H in an anisotropic trap, m = 1, odd in z: a lower bound from the local energy, built term by term

An electron moves at distance r from a charge 1 fixed at the origin, and at distance ρ from the z axis. A harmonic trap centred on the origin has frequency 0.008 along z and 0.03 across. E is the lowest level with angular momentum 1 about the z axis that is odd in z. In atomic units
  H = −∇²/2 + V, with V = −1/r + 9ρ²/20000 + z²/31250.
A large variational calculation gives E ≈ −0.0323091 (computed). The task is to prove a lower bound without a basis set.

The configurations are 0 ≤ ρ ≤ r, and V = −1/r + r²/31250 + 209ρ²/500000. The lowest state is unique and has no nodes beyond those that its symmetry forces, so it is χ times a function of r and ρ, where χ = (x + iy)z. As ∇²χ = 0, ∇²(χf) = χΔf, where Δf = ∇²f + 2∇χ·∇f/χ. Then
  |∇r|² = 1, |∇ρ|² = 1, ∇r·∇ρ = ρ/r, Δr = 6/r, Δρ = 3/ρ.

The local energy of φ = χ exp(−S) is
  W = Hφ/φ = V + ΔS/2 − |∇S|²/2.
For any state ψ of this form, integration by parts gives ⟨ψ|H − W|ψ⟩ = ∫|∇ψ − ψ∇φ/φ|²/2 ≥ 0, so E ≥ inf W (Barta's inequality). Here S must be finite inside the region. It may have cusps, but no kink across a surface, which would add a delta function to W. W is concave in the coefficients of S, so optimizing them is a convex problem with one constraint for each configuration, and only a few constraints are active. Adding a multiple of f to S changes W at the rate Δf/2 − ∇S·∇f. It can raise the best bound by at most its coefficient times the sum of these rates, weighted by the active constraints' Lagrange multipliers. Limits are for ε → 0⁺. Where W diverges, the constraint is that its leading coefficient is not negative, and the rates are those of that coefficient. The rates use the printed coefficients. Multipliers and optimized values are only computed. The multipliers add up to 1, apart from those where W diverges, and negligible ones are left out. “Proved” means that W ≥ the bound, with its denominators cleared, was verified rigorously for all configurations by Bernstein subdivision. Proved bounds are rounded down, and the gaps and their percentages come from the bounds and E as printed.

Start with S = αr, for which
  W = (3α − 1)/r − α²/2 + r²/31250 + 209ρ²/500000.
With α = 0.35, E ≥ −0.054 is proved, which leaves a gap of 0.022 to the computed E.
At the optimum, the active constraint is:
  (1) r = 8.6, ρ = 0 (along the axis): multiplier 1
Constraint (1) lies on ρ = 0, where
  W = (3α − 1)/r − α²/2 + r²/31250.

Each new term comes from a scan of simple ones, with constants sized from the variational wave function. Every candidate in turn is added, with all the coefficients roughly optimized, and one is picked by how much of the gap it closes, with a penalty for a long Δf. The other candidates shown are sampled afterwards, favouring those that gain, but leaving out any that beat it or nearly tie. Pairs of the candidates shown are tried too, though some may be skipped. A pair is kept only if it looks clearly better than those tried that include the term picked and have no tiny coefficient. The search also tries dropping a term that it added earlier, or changing any constant in it. These tries are reported only when they are adopted.

Round 1. About 80 candidates are tried for a term βf, including these:
  f = ρ²/r, Δf = 8/r − 8ρ²/r³.
  f = ρ²/(20 + ρ), Δf = 8/(20 + ρ) − 7ρ/(20 + ρ)² + 2ρ²/(20 + ρ)³.
  f = ρ²/(200 + r²), Δf = 8/(200 + r²) − 22ρ²/(200 + r²)² + 8r²ρ²/(200 + r²)³.
  f = ρ³/(10 + r)², Δf = 15ρ/(10 + r)² − 24ρ³/(r(10 + r)³) + 6ρ³/(10 + r)⁴.
  f = rρ²/(10 + r), Δf = 8r/(10 + r) + 10ρ²/(r(10 + r)) − 12ρ²/(10 + r)² + 2rρ²/(10 + r)³.
  f = ρ⁶/r⁵, Δf = 48ρ⁴/r⁵ − 60ρ⁶/r⁷.
With all the coefficients optimized again:
  f | rate at (1) | best β | bound
  ρ²/r | 0.47 | 0.027 | −0.0462
  ρ²/(20 + ρ) | 0.2 | 0.11 | −0.0377
  ρ²/(200 + r²) | 0.015 | 1.0 | −0.0420
  ρ³/(10 + r)² | 0 | no gain (meaning under about 1% of what is left to gain)
  rρ²/(10 + r) | 1.8 | 0.010 | −0.0347
  ρ⁶/r⁵ | 0 | no gain
Keep rρ²/(10 + r), so that S = αr + βrρ²/(10 + r).
With β = 0.0104 and α = 0.36, E ≥ −0.0348 is proved, which leaves a gap of 0.0025.
At the optimum, the active constraints are:
  (1) r = 6.4, ρ = 0 (along the axis): multiplier 0.61
  (2) r = 9.4, ρ = 9.4 (perpendicular to the axis): multiplier 0.39
Constraint (2) lies on r = ρ, where
  W = (3α − 1)/ρ + 9ρ²/20000 + 9βρ/(10 + ρ) − 6βρ²/(10 + ρ)² + βρ³/(10 + ρ)³ − (α + 3βρ²/(10 + ρ) − βρ³/(10 + ρ)²)²/2.

Round 2. About 80 candidates are tried for a term γf, including these:
  f = ρ³/(30 + r)², Δf = 15ρ/(30 + r)² − 24ρ³/(r(30 + r)³) + 6ρ³/(30 + r)⁴.
  f = ρ³/r², Δf = 15ρ/r² − 18ρ³/r⁴.
  f = r(r² − ρ²)/(30 + r), Δf = 16r/(30 + r) − 10ρ²/(r(30 + r)) − 12r²/(30 + r)² + 12ρ²/(30 + r)² + 2r³/(30 + r)³ − 2rρ²/(30 + r)³.
  f = ln(10 + r² − ρ²), Δf = 6/(10 + r² − ρ²) − 4r²/(10 + r² − ρ²)² + 4ρ²/(10 + r² − ρ²)².
  f = ln(30 + r² − ρ²), Δf = 6/(30 + r² − ρ²) − 4r²/(30 + r² − ρ²)² + 4ρ²/(30 + r² − ρ²)².
  f = r²/(30 + r²), Δf = 180(70 + r²)/(30 + r²)³.
  f = ρ², Δf = 8.
With all the coefficients optimized again:
  f | rates at (1), (2) | weighted sum | best γ | bound
  ρ³/(30 + r)² | 0, −0.040 | −0.016 | −0.24 | −0.03371
  ρ³/r² | 0, −0.64 | −0.25 | −0.0017 | −0.03452
  r(r² − ρ²)/(30 + r) | 0.082, 0.72 | 0.33 | 0.0028 | −0.03387
  ln(10 + r² − ρ²) | −0.063, 0.3 | 0.079 | 0.0037 | −0.03458
  ln(30 + r² − ρ²) | −0.039, 0.1 | 0.015 | 0.010 | −0.03461
  r²/(30 + r²) | 0.00050, −0.011 | −0.0040 | −0.19 | −0.03404
  ρ² | 4, −5.0 | 0.49 | 0.00058 | −0.03456
Keep ρ³/(30 + r)², so that S = αr + βrρ²/(10 + r) + γρ³/(30 + r)².
With γ = −0.2, β = 0.0138 and α = 0.351, E ≥ −0.03373 is proved, which leaves a gap of 0.0014.
At the optimum, the active constraints are:
  (1) r = 8.9, ρ = 7.5 (at 57° to the axis): multiplier 0.57
  (2) r = 5.8, ρ = 3.6 (at 38° to the axis): multiplier 0.43

Round 3. About 80 candidates are tried for a term δf, including these:
  f = r(r² − ρ²)/(30 + r).
  f = ρ⁴/(3 + r)², Δf = 24ρ²/(3 + r)² − 28ρ⁴/(r(3 + r)³) + 6ρ⁴/(3 + r)⁴.
  f = (r² − ρ²)²/(10 + r)², Δf = 2(1000r + 60r² + 140ρ² − r³ + 11rρ²)(r² − ρ²)/(r(10 + r)⁴).
  f = ρ²/(5 + ρ), Δf = 8/(5 + ρ) − 7ρ/(5 + ρ)² + 2ρ²/(5 + ρ)³.
  f = rρ²/(30 + r), Δf = 8r/(30 + r) + 10ρ²/(r(30 + r)) − 12ρ²/(30 + r)² + 2rρ²/(30 + r)³.
  f = ρ²/(100 + ρ²), Δf = 80000/(100 + ρ²)³.
  f = ρ²/r.
With all the coefficients optimized again:
  f | rates at (1), (2) | weighted sum | best δ | bound
  r(r² − ρ²)/(30 + r) | 0.29, 0.29 | 0.29 | 0.0030 | −0.03303
  ρ⁴/(3 + r)² | −0.733, 1.07 | 0.042 | 0.00041 | −0.03369
  (r² − ρ²)²/(10 + r)² | 0.35, 0.25 | 0.31 | 0.0027 | −0.03308
  ρ²/(5 + ρ) | −0.15, 0.15 | −0.021 | −0.0018 | −0.03370
  rρ²/(30 + r) | −0.32, 0.49 | 0.028 | 0.0016 | −0.03368
  ρ²/(100 + ρ²) | −0.0136, 0.0135 | −0.0019 | no gain
  ρ²/r | −0.22, 0.26 | −0.014 | no gain
Keep r(r² − ρ²)/(30 + r), so that S = αr + βrρ²/(10 + r) + γρ³/(30 + r)² + δr(r² − ρ²)/(30 + r).
With δ = 0.003, γ = −0.1, β = 0.0127 and α = 0.3506, E ≥ −0.03306 is proved, which leaves a gap of 0.00075.
At the optimum, the active constraints are:
  (1) r = 10, ρ = 7.7 (at 50° to the axis): multiplier 0.587
  (2) r = 5.2, ρ = 2 (at 23° to the axis): multiplier 0.41
  (3) r = 50, ρ = 0 (along the axis): multiplier 0.003

Round 4. About 80 candidates are tried for a term ηf, including these:
  f = r²/(10 + r), Δf = 14/(10 + r) − 10r/(10 + r)² + 2r²/(10 + r)³.
  f = ρ⁴/r³, Δf = 24ρ²/r³ − 30ρ⁴/r⁵.
  f = ln(30 + r²), Δf = 14/(30 + r²) − 4r²/(30 + r²)².
  f = r²/(100 + r²), Δf = 14/(100 + r²) − 22r²/(100 + r²)² + 8r⁴/(100 + r²)³.
  f = (r² − ρ²)/(3 + r)², Δf = 6/(3 + r)² − 20r/(3 + r)³ + 20ρ²/(r(3 + r)³) + 6r²/(3 + r)⁴ − 6ρ²/(3 + r)⁴.
With all the coefficients optimized again:
  f | rates at (1), (2), (3) | weighted sum | best η | bound
  r²/(10 + r) | −0.0970, 0.149, −0.499 | 0.0027 | 0.0089 | −0.03302
  ρ⁴/r³ | −0.028, 0.27, 0 | 0.094 | 0.0027 | −0.03286
  ln(30 + r²) | −0.0266, 0.0396, −0.0207 | 0.00056 | 0.053 | −0.03302
  r²/(100 + r²) | −0.00980, 0.0146, −0.000801 | 0.00023 | no gain
  (r² − ρ²)/(3 + r)² | 0.0013, −0.037, −0.0025 | −0.014 | −0.028 | −0.03280
Keep (r² − ρ²)/(3 + r)², so that S = αr + βrρ²/(10 + r) + γρ³/(30 + r)² + δr(r² − ρ²)/(30 + r) + η(r² − ρ²)/(3 + r)².
With η = −0.03, δ = 0.0031, γ = −0.13, β = 0.0132 and α = 0.3467, E ≥ −0.03282 is proved, which leaves a gap of 0.00051.

In all, S = 0.3467r + 0.0132rρ²/(10 + r) − 0.13ρ³/(30 + r)² + 0.0031r(r² − ρ²)/(30 + r) − 0.03(r² − ρ²)/(3 + r)²
gives E ≥ −0.03282. The gap is 2.4% of the first one. Optimized, all the terms give −0.03280, and leaving out one that was added earlier would give:
  without rρ²/(10 + r): −0.0450
  without ρ³/(30 + r)²: −0.03326
  without r(r² − ρ²)/(30 + r): −0.03371